Relaxation rate of a birth–death process with division

A count n = 0, 1, 2, … rises by one at rate b(n) = 16 + n (inflow + division) and falls by one at rate d(n) = 0.5n(n + 2) + 12n²/(n² + 4) (recombination with an excess partner + sigmoidal predation). Bound the generator's gap Δ, with no cut-off on n.

Bounds are rounded outwards (lower ones down, upper ones up), and the constant B in Hardy's inequality is rounded up. Percentages come from the printed bounds.

For any observable f, the differences f(n+1) − f(n) decay under a tridiagonal matrix whose row n is −d(n), a(n) = b(n) + d(n+1), −b(n+1). Constants drop out, so its lowest level is Δ. A positive trial vector with successive ratios v(n) gives Chen's Barta-type bound Δ ≥ inf κ(n), κ = a(n) − d(n)/v(n−1) − b(n+1)v(n).
With v = 1, κ = (2n⁵ + 5n⁴ + 20n³ + 25n² + 240n + 116)/[2(n² + 2n + 5)(n² + 4)], and runs 2.9, 5.1, 125/26, 4.79, 5.24, 5.96, …. Its least value is at n = 0, so Δ ≥ 29/10.

From π(n+1)/π(n) = b(n)/d(n+1), the equilibrium π runs 0.027, 0.109, 0.185, 0.210, 0.185, 0.133, 0.080, 0.041, 0.019, 0.0073, 0.0026, …, with median 3. Hardy's inequality gives Δ ≥ 1/(4B), where B is the largest product of a tail's probability and the resistance Σ1/(πb) between it and the median. From the unrounded π, the largest on each side are 0.135 × 0.842 for n ≤ 1 and 0.284 × 0.520 for n ≥ 5. So Δ ≥ 1/(4 × 0.148) ≥ 1.68.

To force κ ≥ x, take p(n) = b(n+1)v(n) from the pivots p(n) = a(n) − x − b(n)d(n)/p(n−1). Long values of b, d and a are shown to five digits, but used unrounded:
n | b | d | a | p at x = 5.3, rounded down | at 5.4, up
0 | 16 | 0 | 19.9 | 14.6 | 14.5
1 | 17 | 3.9 | 27 | 17.15 | 17.03
2 | 18 | 10 | 879/26 | 18.01 | 17.84
3 | 19 | 411/26 | 40.6 | 18.62 | 18.37
4 | 20 | 21.6 | 2775/58 | 19.34 | 18.93
5 | 21 | 1615/58 | 55.8 | 20.26 | 19.52
6 | 22 | 34.8 | 6847/106 | 21.5 | 19.98
7 | 23 | 4515/106 | 1263/17 | 23.42 | 19.87
8 | 24 | 872/17 | 84.935 | 27.07 | 17.58
9 | 25 | 60.935 | 1255/13 | – | 4.485
10 | 26 | 930/13 | 109.116 | – | −310.9
As p(8) ≥ b(9), continue with v = 1. Then κ(9 + j) − 5.3 ≥ (5j⁵ + 211j⁴ + 3543j³ + 29389j² + 119692j + 190200)/[5(j² + 20j + 104)(j² + 18j + 85)] ≥ 0, so Δ ≥ 5.3. The pivot −310.9 shows that a finite block has a level at or below 5.4, so Δ ≤ 5.4.

The same two tests, with x optimized:
pivots kept | tail v | Δ ≥ | Δ ≤ | width over the best upper bound | seconds
2 | 1 | 4.65 | 14.6 | 186% | 0.1
5 | 1 | 4.89 | 7.56 | 50% | 0.2
7 | 1 | 5.20 | 6.00 | 15% | 0.1
9 | 1 | 5.329 | 5.49 | 3.0% | 0.2
11 | 1 | 5.3527 | 5.371 | 0.34% | 0.2
14 | 1 | 5.35530 | 5.35563 | 0.0062% | 0.1
16 | 1 | 5.35534 | 5.35536 | <0.001% | 0.2

So 5.35534 ≤ Δ ≤ 5.35536, a width of under 0.001% of the upper bound. Hardy reaches 31% of that bound, and v = 1 reaches 54%. The test function n has ⟨b⟩/Var n ≈ 19.5/3.60, about 1.01 times that bound (uncertified).